Onsager's bound for 38 line charges in a round harmonic trap

38 classical line charges (or point vortices) move in a plane, each of charge q = 1. A pair at distance r has the energy −qq′ ln r, and the trap gives each particle ρ²/2, where ρ is its distance from the centre. Enclose the lowest energy E₀.

Bounds are rounded outwards (lower ones down, upper ones up). Gaps come from the printed bounds.

Onsager's idea is to smear each charge over a disc of radius a. By Newton's theorem that can only lower the repulsions, and it adds the self-energy q²(1/8 − ½ ln a). The result is a charged fluid, whose energy is convex in its density, so it can't lie below the fluid's equilibrium.

The fluid. A layer that encloses the charge y balances at ρ² = y, and adds (y/2)(1 − ln y) per unit charge, whose integral is y²(3/8 − ¼ ln y). Here y runs from 0 to 38, so ρ runs from 0 to 6.1644 and the energy is −771.669.

Smearing also raises a particle's trap energy by (1/4)qa². The two costs are least at a² = q, when the disc has the fluid's density, and then total q²(3/8 − ½ ln a). So a = 1, and with the unrounded a each particle costs 0.375. Subtracting 14.250 gives E₀ ≥ −785.919.

The best of 300 numerical descents gives −785.919 ≤ E₀ ≤ −785.734. Its particles lie at these ρ:
fluid | crystal | 2a | median distance to the nearest particle
0.00–6.16 | 1 at 0.003, 6 at 1.88–1.89, 12 at 3.41–3.65, 19 at 5.24–5.38 | 2.00 | 1.74

Overlapping discs account for 15.7% of the gap (uncertified, from unrounded values): 66 pairs within 2.00, the closest at 1.70. The rest is the smeared crystal's energy above the fluid's. Relative to Σq² = 38, the gap is 0.49%. Other shapes, each at its best size, do no better:
smearing | lower bound | gap
hollow rings | −787.76 | 5.3%
Gaussian clouds | −786.653 | 2.4%